Deep tunnelling of CD₃ in 1-methylcyclopentene

The CD₃ group of 1-methylcyclopentene (SMILES CC1=CCCC1), in one puckered conformation, turns about its C–C bond. In cm⁻¹, on 2π-periodic functions,

H = −2.88 d²/dφ² + V, V = 738(1 − cos 3φ)/2 − 13(1 − cos 6φ)/2.

V was fitted to MP2/def2-TZVP energies along a relaxed scan, and F = 2.88 comes from the reduced moment of inertia; the rounded numbers define H.

The ground state, of energy E₀, has period 2π/3. The lowest level whose state gains a phase exp(2πi/3) over that angle lies higher by δ. Bound δ without subtracting two energies. All claims are about this model, not about experiment.

Bounds on E₀, δ and the integrals M and R are rounded outwards (lower ones down, upper ones up), but the tabulated q± and ψ± to the nearest. Ratios, percentages and bounds on δ come from the printed numbers.

Put θ = 3φ, let ψ be the ground state, and write M = ∫ψ² dθ and R = ∫ψ⁻² dθ over one period. Write the other state as fψ, with f(θ + 2π) = exp(2πi/3)f(θ). Then δ = min 25.92∫ψ²|f′|²/∫ψ²|f|². Over any period f changes by √3|f|, so by Cauchy–Schwarz 3|f|² ≤ R∫ψ²|f′|², and δ ≥ 77.76/(MR). Since 4·13 < 738, V rises all the way from θ = 0 to π, and ψ falls. Now try f = 1 + (exp(2πi/3) − 1)t, with t(θ) = R⁻¹∫₀^θ ψ⁻². It has |f|² = 1 − 3t(1 − t), and ψ²t ≤ θ/R up to π, so ∫ψ²|f|² ≥ M − 3π²/R and δ ≤ 77.76/(MR − 3π²).

A rough E₀ is enough. With c = cos θ, exp(2.45c) has local energy 200.4152 − 305.496c + 168.5848c² ≥ 62, which is Barta's lower bound. The state cos^10(θ/2) has ⟨c⟩ = 10/11 and energy 25.92·10²/76 + 738/22 − 13·21/(11·12) ≈ 34.11 + 33.55 − 2.07. So 62 ≤ E₀ ≤ 65.6.

Start at the barrier top with ψ = 1, ψ′ = 0, and follow ψ″ = qψ, q = (V − E₀)/25.92, into the well. By Sturm's comparison a larger q makes ψ larger. On 6 steps of 30°, use q₊ = (max V − 62)/25.92 or q₋ = (min V − 65.6)/25.92, with values of ψ± at each step's end:

θ | V | q₋ | q₊ | ψ₋ | ψ₊
180° to 150° | 738.0 to 685.3 | 23.91 | 26.08 | 6.51 | 7.28
150° to 120° | 685.3 to 543.8 | 18.45 | 24.05 | 65.5 | 96.4
120° to 90° | 543.8 to 356.0 | 11.20 | 18.59 | 430 | 984
90° to 60° | 356.0 to 174.8 | 4.211 | 11.34 | 1620 | 6530
60° to 30° | 174.8 to 46.2 | −0.7490 | 4.350 | 3230 | 24900
30° to 0° | 46.2 to 0.0 | −2.531 | −0.6101 | held | 50700

The first entries are cosh(4.890π/6) and cosh(5.107π/6). ψ₋ is held constant from the step on which it would turn down, since the true ψ keeps rising. Integrating exactly, M ≤ 2∫ψ₊² ≤ 1.85×10⁹ and R ≤ 2∫ψ₋⁻² ≤ 0.410, which already proves δ ≥ 1.02×10⁻⁷ cm⁻¹. The table refines the steps, and its starred rows use 65.356 ≤ E₀ ≤ 65.359, from 11 plane waves and a Schur complement.

steps | M | R | δ | upper/lower | time
6 | [1.86×10⁷, 1.85×10⁹] | [0.391, 0.410] | [1.02×10⁻⁷, 1.07×10⁻⁵] | 100 | 1 ms
20 | [1.06×10⁸, 4.50×10⁸] | [0.3921, 0.3955] | [4.36×10⁻⁷, 1.88×10⁻⁶] | 4.3 | 2 ms
100 | [1.83×10⁸, 2.69×10⁸] | [0.3925, 0.3941] | [7.33×10⁻⁷, 1.09×10⁻⁶] | 1.49 | 10 ms
500 | [2.03×10⁸, 2.42×10⁸] | [0.3927, 0.3939] | [8.15×10⁻⁷, 9.76×10⁻⁷] | 1.20 | 40 ms
2500 | [2.08×10⁸, 2.37×10⁸] | [0.3927, 0.3939] | [8.32×10⁻⁷, 9.52×10⁻⁷] | 1.14 | 200 ms
2500* | [2.096×10⁸, 2.120×10⁸] | [0.393728, 0.393745] | [9.31×10⁻⁷, 9.43×10⁻⁷] | 1.013 | 200 ms
20000* | [2.1065×10⁸, 2.1096×10⁸] | [0.3937352, 0.3937380] | [9.361×10⁻⁷, 9.376×10⁻⁷] | 1.0016 | 1.3 s

At 2500 steps the rough E₀ accounts for 90% of ln(upper/lower). In the end E₀ is known to 0.003 cm⁻¹ and δ to 1.5×10⁻⁹, or 0.16% of itself; subtraction would need both levels to 11 digits (uncertified, it gives 9.3686×10⁻⁷). Half a tunnelling period of the CD₃ group in 1-methylcyclopentene is about 1.8×10⁻⁵ s. Mathieu's deep-well formula 155.52·√(2/π)·s^(3/4)·exp(−4√s), with s = 738/25.92 ≈ 28.4722 and the term −13(1 − cos 6φ)/2 ignored, gives 8.22×10⁻⁷, or 0.878 times the lower bound.

Gaps and ratios use the printed bounds unless stated. Intermediate decimals and uncertified values are each rounded from full precision. The final bounds are the row with 20000 steps, and the worked staircase is the first row.